Local-energy lower bounds in the Pᵉ sector of charges −3, −2, +6 with masses 1, 1, 2

Particles 1, 2 and 3 have charges −3, −2, +6 and masses 1, 1, 2, and move in continuous space. With ħ = 1,
H = p₁²/2 + p₂²/2 + p₃²/4 − 18/r₁ − 12/r₂ + 6/r₁₂,
where r₁ and r₂ are measured from particle 3 and p₃ = −p₁ − p₂.
The Pᵉ sector has L = 1 and even parity. It has no s orbitals, so its continuum starts at E∞ = −27, the 2p energy of the pair (1, 3), whose reduced mass is 2/3. Bound the bottom E₁ of its spectrum from below without knowing any higher level, with gaps relative to the binding energy B = E∞ − E₁.

Bounds and the final range are rounded outwards (lower ends down, upper ends up). Gaps come from the printed numbers.

Barta's inequality. Every function of the sector with L_z = 1 is A times a function of r₁, r₂, r₁₂, with wⱼ = xⱼ + iyⱼ and A = w₁z₂ − z₁w₂. Take φ = N exp(−S) with N = A, which needn't be normalizable. Writing ψ = φf gives ⟨H⟩ = ∫ |φ|² Σᵢ|∇ᵢf|²/(2mᵢ) + ⟨Hφ/φ⟩, so E₁ is at least the infimum of the local energy Hφ/φ = V + Σᵢ(ΔᵢS − |∇ᵢS|² + 2∇ᵢS·∇ᵢN/N)/(2mᵢ), as the kinetic energy annihilates N. The poles of the potential V cancel if S's slope in each distance is exactly that pair's reduced mass times its attraction, divided by 1 plus the order of N's zero where that pair meets, here (2/3) × 18/2, (2/3) × 12/2 and −0.5 × 6/2. That gives S₀ = 6r₁ + 4r₂ − 1.5r₁₂ and, with θᵢ the angle at particle i,
Hφ/φ = −41.25 + 9 cos θ₁ + 6 cos θ₂ − 12 cos θ₃.
This is least on a straight line, since a stationary triangle would need all three cosines' coefficients to share a strict sign. With particle 1, 2 or 3 in the middle it is −56.25, −50.25 or −14.25, so E₁ ≥ −56.25. Dropping the repulsion and p₃² gives −58.5, which is worse. From above, 126 Hylleraas terms give E₁ ≤ −30.9789, which sets the scale B ≈ 3.979.

Cubic corrections. Take S = S₀ + P/(ℓ² + r₁² + r₂²) with ℓ = 0.6, where the cubic P leaves those slopes unchanged wherever two particles meet. Hφ/φ is concave in P, so the best P solves a convex problem. Its terms were dropped one at a time, always the one least missed on a sample of triangles. The table admits them in the reverse order, and gives the best bound so far:
term added | E₁ ≥ | gap/B
r₁₂² | −56.25 | 6.4
r₂(r₁² − r₁₂²) | −50.3 | 4.9
r₁³ | −43.2 | 3.1
r₂³ | −41.4 | 2.6
[r₁r₂(r₁ + r₂ − r₁₂) + r₁₂(r₁² + r₂²)/2] | −41.1 | 2.5
r₁₂³ | −40.72 | 2.4
r₁(r₂² − r₁₂²) | −36.47 | 1.4
r₁² | −35.72 | 1.2
r₂² | −34.92 | 0.99
r₁₂(r₁² − r₂²) | −34.92 | 0.99
With all the terms, ℓ = 0.3 gives −35.38, ℓ = 1 gives −35.37 and ℓ = 3 gives −41.3.

Certificates. Clearing denominators turns Hφ/φ − E into a polynomial of degree 11, and its Bernstein coefficients are checked to be nonnegative on boxes of size and shape that cover all triangles, however large. With P's coefficients rounded, which can cost a little,
P = 0.85r₁₂² − r₁³ − 0.87r₂(r₁² − r₁₂²) proves E₁ ≥ −43.5;
P = 0.76r₁₂² − 1.6r₁³ − 0.46r₂³ − 0.76r₂(r₁² − r₁₂²) + 0.2[r₁r₂(r₁ + r₂ − r₁₂) + r₁₂(r₁² + r₂²)/2] proves E₁ ≥ −41.1;
P = 0.956r₁² + 0.833r₂² + 0.48r₁₂² − 2.49r₁³ − 1.86r₂³ − 0.827r₁₂³ − 1.39r₁(r₂² − r₁₂²) − 1.76r₂(r₁² − r₁₂²) + 1.65[r₁r₂(r₁ + r₂ − r₁₂) + r₁₂(r₁² + r₂²)/2] proves E₁ ≥ −34.96. On a few triangles, the local energy of S₀ compares as follows with that for the last P, whose three parts use the unrounded slopes:
r₁, r₂, r₁₂ | Hφ/φ for S₀ | S's three slopes | V | terms linear in S | quadratic term | Hφ/φ
0.2, 0.4, 0.4 | −36.8 | 6.06, 3.81, −0.0614 | −105.0 | 116.1 | −41.0 | −29.9
0.2, 1, 1.2 | −14.3 | 6.13, 2.31, 0.642 | −97.0 | 99.6 | −30.9 | −28.3
0.4, 0.2, 0.2 | −50.3 | 5.26, 4.16, −0.627 | −75.0 | 88.3 | −44.4 | −31.1
0.4, 0.6, 0.8 | −26.8 | 5.38, 3.22, 0.537 | −57.5 | 53.9 | −31.1 | −34.7
0.6, 0.8, 1 | −31.1 | 4.79, 2.85, 0.703 | −39.0 | 33.3 | −27.4 | −33.1
0.8, 1, 0.2 | −56.3 | 4.98, 2.99, −0.863 | −4.5 | 11.2 | −35.2 | −28.5
1, 0.4, 0.8 | −42.6 | 3.47, 4.16, 0.360 | −40.5 | 42.5 | −27.5 | −25.5
1.2, 1.6, 2 | −31.1 | 4.38, 2.50, 0.808 | −19.5000 | 14.9556 | −23.4223 | −27.9667

What holds the cubic bound down at ℓ = 0.6. The dual optimum (uncertified) is a distribution over the triangles where Hφ/φ is least. Each row merges nearby triangles and shows the heaviest:
weight | r₁, r₂, r₁₂
67% | 0.409, 0.688, 0.861
12% | 0.282, 0.282, ≈ 0 (flat)
9% | infinitely large, as 1.00 : 1.00 : ≈ 0 (flat)
7% | infinitely large, as ≈ 0 : 1.00 : 1.00 (flat)
3% | ≈ 0, 0.685, 0.685 (flat)
2% | 0.461, ≈ 0, 0.461 (flat)
< 1% | all others

Higher degrees. Take S = S₀ + P/(ℓ² + r₁² + r₂²)ⁿ, with P of degree 2n + 1 and ℓ from a coarse scan:
n | coefficients | ℓ | E₁ ≥ | gap/B | seconds
1 | 10 | 0.6 | −34.92 | 0.99 | 2
2 | 40 | 0.6 | −31.359 | 0.096 | 10
3 | 98 | 0.6 | −31.0239 | 0.011 | 60
So −31.0239 ≤ E₁ ≤ −30.9789. The binding energy lies between 3.9789 and 4.0239.